# Anderson's bound from overlapping clusters, with boundary terms: 6 electrons in 5 orbitals of the molecule NC=C=NF

The molecule C₂H₃FN₂ (SMILES NC=C=NF, with its heavy atoms numbered from the left). Bond lengths in Å: C2–C3 1.32; C2–H8 1.08. We keep 6 electrons in 5 atom-centred combinations of RHF/6-31G orbitals, and freeze the other 32. They are 1 = sp(C2→H8), 2 = s(H8), 3 = sp(N1), 4 = p(C2), 5 = p(C3). Only the Coulomb integrals (pp|qq) and the larger exchange integrals (pq|pq) are kept, and the mean field of the others is included in h. Off-diagonal elements of h that are smaller than 30 millihartree are dropped.

H = Σ h_pq E_pq + ½ Σ (pq|rs) (E_pq E_rs − δ_qr E_ps), where E_pq = a†_p↑ a_q↑ + a†_p↓ a_q↓. It is defined by these rounded integrals, in units of 10 millihartree, with h_pq = h_qp and (pq|rs) = (qp|rs) = (rs|pq). Any others are zero.
h11 = −259, h22 = −195, h33 = −219, h44 = −238, h55 = −180, h12 = −42, h34 = 13, h35 = −3, h45 = −18
(11|11) = 81, (11|22) = 50, (11|33) = 31, (11|44) = 61, (11|55) = 32, (22|22) = 82, (22|33) = 23, (22|44) = 37, (22|55) = 23, (33|33) = 70, (33|44) = 32, (33|55) = 20, (44|44) = 61, (44|55) = 33, (55|55) = 61
(14|14) = 7

Proved bounds are rounded outwards, and the gaps between them come from the printed numbers. Means, estimates and other approximate numbers below are rounded one at a time, so a list of them can miss its exact total in the last digit, and one that shows as zero may just be small. The bounds and gains that are used to compare choices come from unrounded coefficients, so a proof with rounded ones can differ from them. Choices that are combined are tuned again together, so their gains do not simply add.

The aim is to bound the lowest energy E of 6 electrons from below. If H is a sum of terms H_c on small clusters, and each has the lowest level e_c, then every H_c − e_c is a sum of squares, and E ≥ Σ e_c. Let z1 = E_11 − 1 be the excess of electrons in orbital 1, S1 its spin, T12 = E_12 + E_21 a hop and P12 = (E_12² + E_21²)/2 a pair hop, and so on.

## A trial state

For an upper bound use a Gutzwiller state ψ. Start from the determinant with these molecular orbitals, given as unnormalized combinations of orbitals 1 to 5:
two electrons in each of (5, 4, 0, 0, 0), (0, 0, 20, −3, 3) and (0, 0, 0, 13, 20)
Expand it in occupations of the original orbitals, and multiply each term by g_p for every doubly occupied p, with g = (0.85, 0.85, 0.65, 0.9, 0.55).
Summing exactly over its determinants gives ⟨z⟩ ≈ (0.19, −0.19, 0.87, −0.04, 0.17) and E ≤ −898.01.

## Making H short-ranged

Choose a few clusters so that every hop and exchange integral lies in one, preferring those whose couplings are strong and share an orbital: A = {1, 2, 4}, B = {1, 3, 4}, C = {1, 4, 5} and D = {3, 4, 5}. We allow at most four clusters of three orbitals, and stop sooner if an extra one would add little in that respect.
In terms of the z, H has the constant −752.5, the linear terms −48 z1 − 21 z2 − 78 z3 − 48 z4 − 41.5 z5, and the repulsion ½ Σ J_pq z_p z_q, with J_pq = (pp|qq) − ½ (pq|pq) for p ≠ q and J_pp = (pp|pp). An exchange integral also contributes (pq|pq)(P_pq − 2 S_p·S_q). The repulsion reaches beyond the clusters, so split it into a part that fits inside them and a long-ranged part W(z) that is a sum of squares when the charges add up to zero. The more is kept inside, the less is lost with W. Tuned numerically for clusters that share each term equally, and rounded, the part inside is
7.2 z1² + 19.6 z2² + 27.5 z3² + 1.9 z4² + 25.2 z5² − 4.4 z1 z2 − 1.1 z1 z3 − 0.9 z1 z4 − 0.7 z1 z5 − 11.1 z2 z4 − 2.8 z3 z4 + 7.5 z3 z5 − 0.5 z4 z5
Exact elimination shows that the rest, W, is nonnegative for charges that add up to zero. So W(z − m) ≥ 0 for m = (0.2, −0.2, 0.9, −0.1, 0.2), which is near ⟨z⟩ and has the same sum as z. Dropping that square leaves W(z) − W(z − m), which has at most a constant and terms that are linear in z. Since Σ z = 1, we can also take a tuned chemical potential μ = −8.8 from every linear term and put it in the constant, which matters because the number of electrons in a cluster is not fixed. Then
H ≥ −768.153 − 7.17 z1 + 10.61 z2 − 54.86 z3 − 4.84 z4 − 20.74 z5 + 7.2 z1² + 19.6 z2² + 27.5 z3² + 1.9 z4² + 25.2 z5² − 4.4 z1 z2 − 1.1 z1 z3 − 0.9 z1 z4 − 0.7 z1 z5 − 11.1 z2 z4 − 2.8 z3 z4 + 7.5 z3 z5 − 0.5 z4 z5 − 42 T12 − 14 S1·S4 + 7 P14 + 13 T34 − 3 T35 − 18 T45

## Equal shares

Divide each term about equally among the clusters that contain it:
HA = −2.4 z1 + 10.61 z2 − 1.2 z4 + 2.4 z1² + 19.6 z2² + 0.5 z4² − 4.4 z1 z2 − 42 T12 − 0.3 z1 z4 − 4.7 S1·S4 + 2.3 P14 − 11.1 z2 z4
HB = −2.4 z1 − 27.4 z3 − 1.2 z4 + 2.4 z1² + 13.8 z3² + 0.5 z4² − 1.1 z1 z3 − 0.3 z1 z4 − 4.7 S1·S4 + 2.3 P14 − 1.4 z3 z4 + 6.5 T34
HC = −2.37 z1 − 1.2 z4 − 10.4 z5 + 2.4 z1² + 0.5 z4² + 12.6 z5² − 0.3 z1 z4 − 4.6 S1·S4 + 2.4 P14 − 0.7 z1 z5 − 0.3 z4 z5 − 9 T45
HD = −27.46 z3 − 1.24 z4 − 10.34 z5 + 13.7 z3² + 0.4 z4² + 12.6 z5² − 1.4 z3 z4 + 6.5 T34 + 7.5 z3 z5 − 3 T35 − 0.2 z4 z5 − 9 T45

| cluster | lowest level, rounded down, with its three best numbers of electrons |
| --- | --- |
| A | −72.58 with 2 (singlet); −72.59 with 3 (doublet); −72.57 with 4 (singlet) |
| B | −17.32 with 4 (triplet); −17.3 with 5 (doublet); −17.1 with 6 (singlet) |
| C | −13.74 with 3 (doublet); −13.75 with 4 (singlet); −8.81 with 5 (doublet) |
| D | −20.74 with 3 (doublet); −30.59 with 4 (singlet); −22.26 with 5 (doublet) |

So E ≥ −768.153 − 72.59 − 17.32 − 13.75 − 30.59 = −902.403.

## Where the clusters disagree

The bound can be low because we dropped a square, or because the separate ground states of the clusters fail to fit together into one state of all the electrons. To fit, they must at least agree about the orbitals that they share. We compare seven types of operator on those orbitals: charges, squared charges, products of charges, hops, spin couplings, pair hops and hops times charges, by which we mean (z_p + z_q) T_pq. Here are the means in those ground states, for up to three operators of each type, on which they differ most.

| operator | in each cluster | in ψ |
| --- | --- | --- |
| z1 | 0.11 in A, 0.00 in B, 0.99 in C | 0.19 |
| z4 | 0.00 in A, 0.13 in B, −0.25 in C, 0.06 in D | −0.04 |
| z5 | 0.26 in C, 0.12 in D | 0.17 |
| z1² | 0.43 in A, 0.00 in B, 1.00 in C | 0.44 |
| z3² | 0.87 in B, 0.83 in D | 0.87 |
| z4² | 0.00 in A, 0.13 in B, 0.40 in C, 0.38 in D | 0.37 |
| z1 z4 | 0.00 in A, 0.00 in B, −0.26 in C | −0.01 |
| S1·S4 | 0.01 in A, 0.22 in B, 0.00 in C | 0.00 |
| P14 | 0.00 in A, 0.00 in B, −0.08 in C | 0.00 |
| z3 z4 | 0.00 in B, −0.04 in D | −0.11 |
| T34 | −0.68 in B, −0.81 in D | −0.73 |
| S3·S4 | 0.00 in B, −0.06 in D | −0.04 |
| P34 | 0.00 in B, 0.05 in D | 0.03 |
| (z3 + z4) T34 | −0.68 in B, −0.45 in D | −0.39 |
| z4 z5 | −0.39 in C, −0.28 in D | −0.30 |
| T45 | 1.83 in C, 1.74 in D | 1.76 |
| S4·S5 | −0.45 in C, −0.41 in D | −0.43 |
| (z4 + z5) T45 | 0.00 in C, 0.17 in D | 0.13 |

Adding x times an operator to one cluster and taking it from another leaves the sum unchanged. To first order it raises the bound by x times the difference of the means, so it should be added where its mean is larger. But that holds only until another level of a cluster becomes its lowest, which can be almost at once, as tuning μ tends to leave two levels nearly tied. So the means are only a guide. Even operators that aren't in H can be moved.

Here is the bound when some types of operator may be moved in the best way, with μ and the split of the repulsion tuned again each time (computed, not proved). With exactly equal shares it is about −902.32, and all the types together would give about −898.44. To find which of them matter, add them one at a time, best first. Stop at four, or once all the rest would gain less than 1 millihartree or 8% of the remaining gap to the upper bound. Besides rounding, two things can make a proof fall short of these bounds: its tuning favours small coefficients, and leaves W a safety margin.

Alone: charges, −899.63; squared charges, −901.74; products of charges, −900.54; hops, −902.07; spin couplings, −901.76; pair hops, −902.02; hops times charges, −901.52. Take the charges.

Adding next: squared charges, −899.52; products of charges, −899.47; hops, −899.62; spin couplings, −899.28; pair hops, −899.32; hops times charges, −899.63. Take the spin couplings.

Adding next: squared charges, −898.93; products of charges, −899.06; hops, −899.16; pair hops, −898.53; hops times charges, −899.12. Take the pair hops.

## A second bound

Tuned again for that choice, and rounded, the part inside is
0.2 z1² + 11.6 z2² + 27.7 z3² + 0.9 z4² + 22.4 z5² − 19.6 z1 z2 − 2.9 z1 z3 + 1.3 z1 z4 − 1.9 z1 z5 − 8.3 z2 z4 − 4.8 z3 z4 + 4.7 z3 z5 − 4.6 z4 z5
Exact elimination shows that the new W is also nonnegative for charges that add up to zero. With the same m, and μ = −5.2,
H ≥ −765.107 − 8.93 z1 + 7.13 z2 − 58.1 z3 − 5.9 z4 − 20.87 z5 + 0.2 z1² + 11.6 z2² + 27.7 z3² + 0.9 z4² + 22.4 z5² − 19.6 z1 z2 − 2.9 z1 z3 + 1.3 z1 z4 − 1.9 z1 z5 − 8.3 z2 z4 − 4.8 z3 z4 + 4.7 z3 z5 − 4.6 z4 z5 − 42 T12 − 14 S1·S4 + 7 P14 + 13 T34 − 3 T35 − 18 T45

Letting the charges, spin couplings and pair hops move, and rounding, gives
HA = −11.7 z1 + 7.13 z2 − 1.4 z4 + 0.1 z1² + 11.6 z2² + 0.2 z4² − 19.6 z1 z2 − 42 T12 + 0.4 z1 z4 − 12.8 S1·S4 + 6.5 P14 − 8.3 z2 z4
HB = 2.5 z1 − 29.1 z3 − 0.2 z4 + 0.1 z1² + 13.8 z3² + 0.2 z4² − 2.9 z1 z3 + 0.4 z1 z4 − 2.4 z3 z4 + 6.5 T34 − 0.2 S3·S4 − 0.2 P34
HC = 0.27 z1 − 8.1 z4 − 14.5 z5 + 0.2 z4² + 11.2 z5² + 0.5 z1 z4 − 1.2 S1·S4 + 0.5 P14 − 1.9 z1 z5 − 2.3 z4 z5 − 9 T45 + 2.8 S4·S5 − 2.4 P45
HD = −29 z3 + 3.8 z4 − 6.37 z5 + 13.9 z3² + 0.3 z4² + 11.2 z5² − 2.4 z3 z4 + 6.5 T34 + 0.2 S3·S4 + 0.2 P34 + 4.7 z3 z5 − 3 T35 − 2.3 z4 z5 − 9 T45 − 2.8 S4·S5 + 2.4 P45

| cluster | lowest level, rounded down, with its three best numbers of electrons |
| --- | --- |
| A | −71.44 with 2 (singlet); −71.46 with 3 (doublet); −71.52 with 4 (singlet) |
| B | −17.7 with 2 (singlet); −17.69 with 4 (singlet); −17.7 with 5 (doublet) |
| C | −15.06 with 3 (doublet); −15.2 with 4 (singlet); −15.1 with 5 (doublet) |
| D | −24.87 with 3 (doublet); −29.3 with 4 (singlet); −20.69 with 5 (doublet) |

So E ≥ −765.107 − 71.52 − 17.7 − 15.2 − 29.3 = −898.827.

The lower bound is at most 0.82 below the upper bound. Evaluating each nonnegative part in ψ shows where that slack lies.

| part | slack |
| --- | --- |
| the dropped square W(z − m) | 0.08 |
| cluster A, above its lowest level | 0.45 |
| cluster B, above its lowest level | 0.06 |
| cluster C, above its lowest level | 0.19 |
| cluster D, above its lowest level | 0.03 |
| rounding of the total and of the rows above | 0.01 |

## Result

So, rounding outwards, −898.83 ≤ E ≤ −898.01 is proved for this Hamiltonian. The window is 0.82 wide (about 8.2 millihartree). Diagonalizing in floating point gives E ≈ −898.38, which isn't part of the proof.

# The same method for 6 electrons in 5 orbitals of the molecule NC=C=NF with its C2–H8 bond stretched to 1.20 Å

The molecule C₂H₃FN₂ (SMILES NC=C=NF, with its heavy atoms numbered from the left), with its C2–H8 bond stretched from 1.08 to 1.20 Å. Bond lengths in Å: C2–C3 1.32. We keep 6 electrons in 5 atom-centred combinations of RHF/6-31G orbitals, and freeze the other 32. They are 1 = sp(C2→H8), 2 = s(H8), 3 = sp(N1), 4 = p(C2), 5 = p(C3). Only the Coulomb integrals (pp|qq) and the larger exchange integrals (pq|pq) are kept, and the mean field of the others is included in h. Off-diagonal elements of h that are smaller than 30 millihartree are dropped.

H = Σ h_pq E_pq + ½ Σ (pq|rs) (E_pq E_rs − δ_qr E_ps), where E_pq = a†_p↑ a_q↑ + a†_p↓ a_q↓. It is defined by these rounded integrals, in units of 10 millihartree, with h_pq = h_qp and (pq|rs) = (qp|rs) = (rs|pq). Any others are zero.
h11 = −255, h22 = −192, h33 = −218, h44 = −235, h55 = −179, h12 = −35, h34 = 13, h35 = −3, h45 = −18
(11|11) = 79, (11|22) = 47, (11|33) = 31, (11|44) = 60, (11|55) = 32, (22|22) = 79, (22|33) = 22, (22|44) = 35, (22|55) = 22, (33|33) = 71, (33|44) = 32, (33|55) = 20, (44|44) = 61, (44|55) = 33, (55|55) = 61
(14|14) = 7

The aim is to bound the lowest energy E of 6 electrons from below.

## A trial state

For an upper bound use a Gutzwiller state ψ. Start from the determinant with these molecular orbitals, given as unnormalized combinations of orbitals 1 to 5:
two electrons in each of (20, 17, 0, 0, 0), (0, 0, 20, −4, 3) and (0, 0, 0, 13, 20)
Expand it in occupations of the original orbitals, and multiply each term by g_p for every doubly occupied p, with g = (0.8, 0.8, 0.65, 0.9, 0.55).
Summing exactly over its determinants gives ⟨z⟩ ≈ (0.13, −0.13, 0.82, −0.01, 0.18) and E ≤ −878.58.

## Making H short-ranged

Choose a few clusters so that every hop and exchange integral lies in one, preferring those whose couplings are strong and share an orbital: A = {1, 2, 4}, B = {1, 3, 4}, C = {1, 4, 5} and D = {3, 4, 5}. We allow at most four clusters of three orbitals, and stop sooner if an extra one would add little in that respect.
In terms of the z, H has the constant −748.5, the linear terms −49 z1 − 26.5 z2 − 77.5 z3 − 48 z4 − 41.5 z5, and the repulsion ½ Σ J_pq z_p z_q, with J_pq = (pp|qq) − ½ (pq|pq) for p ≠ q and J_pp = (pp|pp). An exchange integral also contributes (pq|pq)(P_pq − 2 S_p·S_q). The repulsion reaches beyond the clusters, so split it into a part that fits inside them and a long-ranged part W(z) that is a sum of squares when the charges add up to zero. Tuned numerically for clusters that share each term equally, and rounded, the part inside is
6.8 z1² + 19.2 z2² + 27.4 z3² + 2.4 z4² + 25.4 z5² − 5.6 z1 z2 − 0.2 z1 z3 − 0.8 z1 z4 − 11.7 z2 z4 − 2.6 z3 z4 + 7.3 z3 z5 + 0.2 z4 z5
Exact elimination shows that the rest, W, is nonnegative for charges that add up to zero. So W(z − m) ≥ 0 for m = (0.1, −0.1, 0.8, 0, 0.2), which is near ⟨z⟩ and has the same sum as z. Dropping that square leaves W(z) − W(z − m), which has at most a constant and terms that are linear in z. Since Σ z = 1, we can also take a tuned chemical potential μ = −9.1 from every linear term and put it in the constant, which matters because the number of electrons in a cluster is not fixed. Then
H ≥ −765.96 − 7.26 z1 + 5.8 z2 − 51.98 z3 − 3.6 z4 − 19.2 z5 + 6.8 z1² + 19.2 z2² + 27.4 z3² + 2.4 z4² + 25.4 z5² − 5.6 z1 z2 − 0.2 z1 z3 − 0.8 z1 z4 − 11.7 z2 z4 − 2.6 z3 z4 + 7.3 z3 z5 + 0.2 z4 z5 − 35 T12 − 14 S1·S4 + 7 P14 + 13 T34 − 3 T35 − 18 T45

## Equal shares

Divide each term about equally among the clusters that contain it:
HA = −2.4 z1 + 5.8 z2 − 0.9 z4 + 2.3 z1² + 19.2 z2² + 0.6 z4² − 5.6 z1 z2 − 35 T12 − 0.3 z1 z4 − 4.7 S1·S4 + 2.3 P14 − 11.7 z2 z4
HB = −2.4 z1 − 26 z3 − 0.9 z4 + 2.3 z1² + 13.7 z3² + 0.6 z4² − 0.2 z1 z3 − 0.3 z1 z4 − 4.7 S1·S4 + 2.3 P14 − 1.3 z3 z4 + 6.5 T34
HC = −2.46 z1 − 0.9 z4 − 9.6 z5 + 2.2 z1² + 0.6 z4² + 12.7 z5² − 0.2 z1 z4 − 4.6 S1·S4 + 2.4 P14 + 0.1 z4 z5 − 9 T45
HD = −25.98 z3 − 0.9 z4 − 9.6 z5 + 13.7 z3² + 0.6 z4² + 12.7 z5² − 1.3 z3 z4 + 6.5 T34 + 7.3 z3 z5 − 3 T35 + 0.1 z4 z5 − 9 T45

| cluster | lowest level, rounded down, with its three best numbers of electrons |
| --- | --- |
| A | −58.1 with 2 (singlet); −58.12 with 3 (doublet); −58.12 with 4 (singlet) |
| B | −15.6 with 3 (doublet); −16.15 with 4 (triplet); −15.47 with 5 (doublet) |
| C | −8.95 with 2 (singlet); −13.7 with 3 (doublet); −13.85 with 4 (singlet) |
| D | −19.88 with 3 (doublet); −29.25 with 4 (singlet); −20.17 with 5 (doublet) |

So E ≥ −765.96 − 58.12 − 16.15 − 13.85 − 29.25 = −883.33.

## Where the clusters disagree

The bound can be low because we dropped a square, or because the separate ground states of the clusters fail to fit together into one state of all the electrons. Here are the means in those ground states, for up to three operators of each type, on which they differ most.

| operator | in each cluster | in ψ |
| --- | --- | --- |
| z1 | −0.03 in A, 0.00 in B, 0.99 in C | 0.13 |
| z4 | 1.00 in A, 0.14 in B, −0.22 in C, 0.07 in D | −0.01 |
| z5 | 0.23 in C, 0.12 in D | 0.18 |
| z1² | 0.41 in A, 0.00 in B, 1.00 in C | 0.40 |
| z3² | 0.86 in B, 0.82 in D | 0.83 |
| z4² | 1.00 in A, 0.14 in B, 0.39 in C, 0.38 in D | 0.38 |
| z1 z4 | −0.03 in A, 0.00 in B, −0.23 in C | 0.00 |
| S1·S4 | 0.00 in A, 0.21 in B, 0.00 in C | 0.00 |
| P14 | −0.01 in A, 0.00 in B, −0.07 in C | 0.00 |
| z3 z4 | 0.00 in B, −0.04 in D | −0.10 |
| T34 | −0.70 in B, −0.83 in D | −0.84 |
| S3·S4 | 0.00 in B, −0.06 in D | −0.06 |
| P34 | 0.00 in B, 0.05 in D | 0.05 |
| (z3 + z4) T34 | −0.70 in B, −0.46 in D | −0.44 |
| z4 z5 | −0.38 in C, −0.28 in D | −0.28 |
| T45 | 1.85 in C, 1.73 in D | 1.72 |
| S4·S5 | −0.46 in C, −0.40 in D | −0.40 |
| P45 | 0.31 in C, 0.28 in D | 0.27 |
| (z4 + z5) T45 | 0.00 in C, 0.18 in D | 0.17 |

Here is the bound when some types of operator may be moved in the best way, with μ and the split of the repulsion tuned again each time (computed, not proved). With exactly equal shares it is about −883.11, and all the types together would give about −879.07.

Alone: charges, −880.24; squared charges, −882.53; products of charges, −881.30; hops, −882.68; spin couplings, −882.39; pair hops, −882.75; hops times charges, −882.13. Take the charges.

Adding next: squared charges, −880.15; products of charges, −880.09; hops, −880.23; spin couplings, −879.88; pair hops, −879.92; hops times charges, −880.24. Take the spin couplings.

Adding next: squared charges, −879.57; products of charges, −879.68; hops, −879.76; pair hops, −879.17; hops times charges, −879.74. Take the pair hops.

Adding next: squared charges, −879.10; products of charges, −879.16; hops, −879.14; hops times charges, −879.14. Take the squared charges.

## A second bound

Tuned again for that choice, and rounded, the part inside is
10.3 z1² + 21.7 z2² + 27.8 z3² + 0.9 z4² + 22.7 z5² − 2.4 z1 z3 + 1.2 z1 z4 − 1.4 z1 z5 − 8.9 z2 z4 − 5.2 z3 z4 + 4.6 z3 z5 − 4.3 z4 z5
Exact elimination shows that the new W is also nonnegative for charges that add up to zero. With the same m, and μ = −3.6,
H ≥ −760.944 − 10.86 z1 + 0.24 z2 − 57.36 z3 − 6.04 z4 − 21.32 z5 + 10.3 z1² + 21.7 z2² + 27.8 z3² + 0.9 z4² + 22.7 z5² − 2.4 z1 z3 + 1.2 z1 z4 − 1.4 z1 z5 − 8.9 z2 z4 − 5.2 z3 z4 + 4.6 z3 z5 − 4.3 z4 z5 − 35 T12 − 14 S1·S4 + 7 P14 + 13 T34 − 3 T35 − 18 T45

Letting the charges, spin couplings, pair hops and squared charges move, and rounding, gives
HA = −13.1 z1 + 0.24 z2 − 1.1 z4 + 10.2 z1² + 21.7 z2² + 0.2 z4² − 35 T12 + 0.4 z1 z4 − 12.3 S1·S4 + 6.6 P14 − 8.9 z2 z4
HB = 2 z1 − 28.7 z3 − 0.1 z4 + 13.9 z3² + 0.3 z4² − 2.4 z1 z3 + 0.4 z1 z4 − 2.6 z3 z4 + 6.5 T34 − 0.5 P34
HC = 0.24 z1 − 6.7 z4 − 11.7 z5 + 0.1 z1² + 2 z4² + 8.9 z5² + 0.4 z1 z4 − 1.7 S1·S4 + 0.4 P14 − 1.4 z1 z5 − 2.1 z4 z5 − 9 T45
HD = −28.66 z3 + 1.86 z4 − 9.62 z5 + 13.9 z3² − 1.6 z4² + 13.8 z5² − 2.6 z3 z4 + 6.5 T34 + 0.5 P34 + 4.6 z3 z5 − 3 T35 − 2.2 z4 z5 − 9 T45

| cluster | lowest level, rounded down, with its three best numbers of electrons |
| --- | --- |
| A | −56.94 with 2 (singlet); −56.91 with 3 (doublet); −56.91 with 4 (singlet) |
| B | −17.25 with 2 (singlet); −17.35 with 4 (singlet); −17.33 with 5 (doublet) |
| C | −12.92 with 2 (singlet); −12.99 with 3 (doublet); −13 with 4 (triplet) |
| D | −23.54 with 3 (doublet); −31.11 with 4 (singlet); −23.47 with 5 (doublet) |

So E ≥ −760.944 − 56.94 − 17.35 − 13 − 31.11 = −879.344.

The lower bound is at most 0.77 below the upper bound.

| part | slack |
| --- | --- |
| the dropped square W(z − m) | 0.04 |
| cluster A, above its lowest level | 0.39 |
| cluster B, above its lowest level | 0.16 |
| cluster C, above its lowest level | 0.12 |
| cluster D, above its lowest level | 0.04 |
| rounding of the total and of the rows above | 0.02 |

## Result

So, rounding outwards, −879.35 ≤ E ≤ −878.58 is proved for this Hamiltonian. The window is 0.77 wide (about 7.7 millihartree). Diagonalizing in floating point gives E ≈ −878.99, which isn't part of the proof.

# The same method for 6 electrons in 5 orbitals of the molecule NC=C=NF with its C2–H8 bond stretched to 1.90 Å

The molecule C₂H₃FN₂ (SMILES NC=C=NF, with its heavy atoms numbered from the left), with its C2–H8 bond stretched from 1.08 to 1.90 Å. Bond lengths in Å: C2–C3 1.32. We keep 6 electrons in 5 atom-centred combinations of RHF/6-31G orbitals, and freeze the other 32. They are 1 = sp(C2→H8), 2 = s(H8), 3 = sp(N1), 4 = p(C2), 5 = p(C3). Only the Coulomb integrals (pp|qq) and the larger exchange integrals (pq|pq) are kept, and the mean field of the others is included in h. Off-diagonal elements of h that are smaller than 30 millihartree are dropped.

H = Σ h_pq E_pq + ½ Σ (pq|rs) (E_pq E_rs − δ_qr E_ps), where E_pq = a†_p↑ a_q↑ + a†_p↓ a_q↓. It is defined by these rounded integrals, in units of 10 millihartree, with h_pq = h_qp and (pq|rs) = (qp|rs) = (rs|pq). Any others are zero.
h11 = −233, h22 = −166, h33 = −214, h44 = −221, h55 = −175, h12 = −14, h34 = 13, h45 = −18
(11|11) = 68, (11|22) = 33, (11|33) = 30, (11|44) = 56, (11|55) = 31, (22|22) = 65, (22|33) = 19, (22|44) = 26, (22|55) = 19, (33|33) = 71, (33|44) = 32, (33|55) = 20, (44|44) = 61, (44|55) = 33, (55|55) = 61
(14|14) = 5

The aim is to bound the lowest energy E of 6 electrons from below.

## A trial state

For an upper bound use a Gutzwiller state ψ. Start from the determinant with these molecular orbitals, given as unnormalized combinations of orbitals 1 to 5:
two electrons in each of (10, 9, 0, 0, 0), (0, 0, 20, −3, 2) and (0, 0, 0, 11, 20)
Expand it in occupations of the original orbitals, and multiply each term by g_p for every doubly occupied p, with g = (0.55, 0.55, 0.6, 0.95, 0.5).
Summing exactly over its determinants gives ⟨z⟩ ≈ (0.05, −0.05, 0.88, −0.10, 0.21) and E ≤ −800.24.

## Making H short-ranged

Choose a few clusters so that every hop and exchange integral lies in one, preferring those whose couplings are strong and share an orbital: A = {1, 2, 4}, B = {1, 3, 4}, C = {1, 4, 5} and D = {3, 4, 5}. We allow at most four clusters of three orbitals, and stop sooner if an extra one would add little in that respect.
In terms of the z, H has the constant −712.5, the linear terms −51.5 z1 − 36.5 z2 − 77.5 z3 − 46 z4 − 41.5 z5, and the repulsion ½ Σ J_pq z_p z_q, with J_pq = (pp|qq) − ½ (pq|pq) for p ≠ q and J_pp = (pp|pp). An exchange integral also contributes (pq|pq)(P_pq − 2 S_p·S_q). The repulsion reaches beyond the clusters, so split it into a part that fits inside them and a long-ranged part W(z) that is a sum of squares when the charges add up to zero. Tuned numerically for clusters that share each term equally, and rounded, the part inside is
13 z1² + 20.3 z2² + 25.8 z3² + 4.8 z4² + 22.4 z5² − 0.1 z1 z2 + 3.2 z1 z3 + 9.1 z1 z4 + 3.9 z1 z5 − 10.4 z2 z4 − 3.1 z3 z4 + 2.6 z3 z5 − 0.7 z4 z5
Exact elimination shows that the rest, W, is nonnegative for charges that add up to zero. So W(z − m) ≥ 0 for m = (0, 0, 0.9, −0.1, 0.2), which is near ⟨z⟩ and has the same sum as z. Dropping that square leaves W(z) − W(z − m), which has at most a constant and terms that are linear in z. Since Σ z = 1, we can also take a tuned chemical potential μ = −13.8 from every linear term and put it in the constant, which matters because the number of electrons in a cluster is not fixed. Then
H ≥ −734.037 − 12.6 z1 − 5.44 z2 − 46.27 z3 + 0.99 z4 − 12.17 z5 + 13 z1² + 20.3 z2² + 25.8 z3² + 4.8 z4² + 22.4 z5² − 0.1 z1 z2 + 3.2 z1 z3 + 9.1 z1 z4 + 3.9 z1 z5 − 10.4 z2 z4 − 3.1 z3 z4 + 2.6 z3 z5 − 0.7 z4 z5 − 14 T12 − 10 S1·S4 + 5 P14 + 13 T34 − 18 T45

## Equal shares

Divide each term about equally among the clusters that contain it:
HA = −4.2 z1 − 5.44 z2 + 0.2 z4 + 4.3 z1² + 20.3 z2² + 1.2 z4² − 0.1 z1 z2 − 14 T12 + 3 z1 z4 − 3.3 S1·S4 + 1.7 P14 − 10.4 z2 z4
HB = −4.2 z1 − 23.1 z3 + 0.2 z4 + 4.3 z1² + 12.9 z3² + 1.2 z4² + 3.2 z1 z3 + 3 z1 z4 − 3.3 S1·S4 + 1.7 P14 − 1.6 z3 z4 + 6.5 T34
HC = −4.2 z1 + 0.2 z4 − 6.1 z5 + 4.4 z1² + 1.2 z4² + 11.2 z5² + 3.1 z1 z4 − 3.4 S1·S4 + 1.6 P14 + 3.9 z1 z5 − 0.3 z4 z5 − 9 T45
HD = −23.17 z3 + 0.39 z4 − 6.07 z5 + 12.9 z3² + 1.2 z4² + 11.2 z5² − 1.5 z3 z4 + 6.5 T34 + 2.6 z3 z5 − 0.4 z4 z5 − 9 T45

| cluster | lowest level, rounded down, with its three best numbers of electrons |
| --- | --- |
| A | −18.31 with 2 (singlet); −18.34 with 3 (doublet); −18.4 with 4 (singlet) |
| B | −14.31 with 3 (doublet); −14.34 with 4 (singlet); −10.4 with 5 (doublet) |
| C | −4.82 with 2 (singlet); −13.36 with 3 (doublet); −12.97 with 4 (singlet) |
| D | −19.27 with 3 (doublet); −25.46 with 4 (singlet); −16.74 with 5 (doublet) |

So E ≥ −734.037 − 18.4 − 14.34 − 13.36 − 25.46 = −805.597.

## Where the clusters disagree

The bound can be low because we dropped a square, or because the separate ground states of the clusters fail to fit together into one state of all the electrons. Here are the means in those ground states, for up to three operators of each type, on which they differ most.

| operator | in each cluster | in ψ |
| --- | --- | --- |
| z1 | −0.21 in A, 0.91 in B, 0.00 in C | 0.05 |
| z3 | 0.66 in B, 0.88 in D | 0.88 |
| z4 | 1.00 in A, −0.57 in B, −0.16 in C, −0.04 in D | −0.10 |
| z1² | 0.36 in A, 1.00 in B, 0.00 in C | 0.24 |
| z3² | 0.68 in B, 0.89 in D | 0.88 |
| z4² | 1.00 in A, 0.68 in B, 0.36 in C, 0.38 in D | 0.37 |
| z1 z4 | −0.21 in A, −0.66 in B, 0.00 in C | 0.00 |
| S1·S4 | 0.00 in A, 0.00 in B, 0.05 in C | 0.00 |
| P14 | −0.02 in A, −0.34 in B, 0.00 in C | 0.00 |
| z3 z4 | −0.59 in B, −0.11 in D | −0.16 |
| T34 | −1.42 in B, −0.69 in D | −0.71 |
| S3·S4 | −0.24 in B, −0.04 in D | −0.04 |
| P34 | 0.15 in B, 0.03 in D | 0.03 |
| (z3 + z4) T34 | 0.00 in B, −0.39 in D | −0.37 |
| z4 z5 | −0.36 in C, −0.31 in D | −0.31 |
| T45 | 1.86 in C, 1.77 in D | 1.75 |
| S4·S5 | −0.47 in C, −0.43 in D | −0.43 |
| P45 | 0.32 in C, 0.29 in D | 0.27 |
| (z4 + z5) T45 | 0.00 in C, 0.11 in D | 0.11 |

Here is the bound when some types of operator may be moved in the best way, with μ and the split of the repulsion tuned again each time (computed, not proved). With exactly equal shares it is about −805.48, and all the types together would give about −800.80.

Alone: charges, −801.80; squared charges, −804.18; products of charges, −803.06; hops, −804.25; spin couplings, −804.16; pair hops, −804.97; hops times charges, −804.52. Take the charges.

Adding next: squared charges, −801.56; products of charges, −801.59; hops, −801.75; spin couplings, −801.42; pair hops, −801.67; hops times charges, −801.76. Take the spin couplings.

Adding next: squared charges, −801.19; products of charges, −801.20; hops, −801.33; pair hops, −801.07; hops times charges, −801.40. Take the pair hops.

Adding next: squared charges, −800.90; products of charges, −801.01; hops, −801.05; hops times charges, −801.06. Take the squared charges.

## A second bound

Tuned again for that choice, and rounded, the part inside is
9.5 z1² + 23.3 z2² + 25.6 z3² + 3.2 z4² + 20.6 z5² − 0.6 z1 z2 − 4.3 z1 z3 + 1.8 z1 z4 − 3.3 z1 z5 − 10.4 z2 z4 − 5.1 z3 z4 + 0.3 z3 z5 − 4.1 z4 z5
Exact elimination shows that the new W is also nonnegative for charges that add up to zero. With the same m, and μ = −8.1,
H ≥ −728.753 − 10.84 z1 − 11.14 z2 − 51.35 z3 − 2.55 z4 − 15.42 z5 + 9.5 z1² + 23.3 z2² + 25.6 z3² + 3.2 z4² + 20.6 z5² − 0.6 z1 z2 − 4.3 z1 z3 + 1.8 z1 z4 − 3.3 z1 z5 − 10.4 z2 z4 − 5.1 z3 z4 + 0.3 z3 z5 − 4.1 z4 z5 − 14 T12 − 10 S1·S4 + 5 P14 + 13 T34 − 18 T45

Letting the charges, spin couplings, pair hops and squared charges move, and rounding, gives
HA = −15.3 z1 − 11.14 z2 − 0.5 z4 + 9.3 z1² + 23.3 z2² + 0.5 z4² − 0.6 z1 z2 − 14 T12 + 0.6 z1 z4 − 5.2 S1·S4 + 4.5 P14 − 10.4 z2 z4
HB = 3.9 z1 − 30.3 z3 + 0.2 z4 + 0.2 z1² + 12.8 z3² + 0.2 z4² − 4.3 z1 z3 + 0.6 z1 z4 − 2.5 z3 z4 + 6.5 T34
HC = 0.56 z1 − 7.5 z4 − 14 z5 + 10.3 z5² + 0.6 z1 z4 − 4.8 S1·S4 + 0.5 P14 − 3.3 z1 z5 − 2 z4 z5 − 9 T45 + 2.9 S4·S5 − 0.9 P45
HD = −21.05 z3 + 5.25 z4 − 1.42 z5 + 12.8 z3² + 2.5 z4² + 10.3 z5² − 2.6 z3 z4 + 6.5 T34 + 0.3 z3 z5 − 2.1 z4 z5 − 9 T45 − 2.9 S4·S5 + 0.9 P45

| cluster | lowest level, rounded down, with its three best numbers of electrons |
| --- | --- |
| A | −16.24 with 3 (doublet); −16.29 with 4 (singlet); −16.28 with 5 (doublet) |
| B | −19.65 with 2 (singlet); −19.62 with 3 (doublet); −19.62 with 4 (singlet) |
| C | −15.37 with 4 (singlet); −15.4 with 5 (doublet); −15.34 with 6 (singlet) |
| D | −18.99 with 3 (doublet); −21.11 with 4 (singlet); −11 with 5 (doublet) |

So E ≥ −728.753 − 16.29 − 19.65 − 15.4 − 21.11 = −801.203.

The lower bound is at most 0.97 below the upper bound.

| part | slack |
| --- | --- |
| the dropped square W(z − m) | 0.06 |
| cluster A, above its lowest level | 0.46 |
| cluster B, above its lowest level | 0.09 |
| cluster C, above its lowest level | 0.34 |
| cluster D, above its lowest level | 0.02 |

## Result

So, rounding outwards, −801.21 ≤ E ≤ −800.24 is proved for this Hamiltonian. The window is 0.97 wide (about 9.7 millihartree). Diagonalizing in floating point gives E ≈ −800.68, which isn't part of the proof.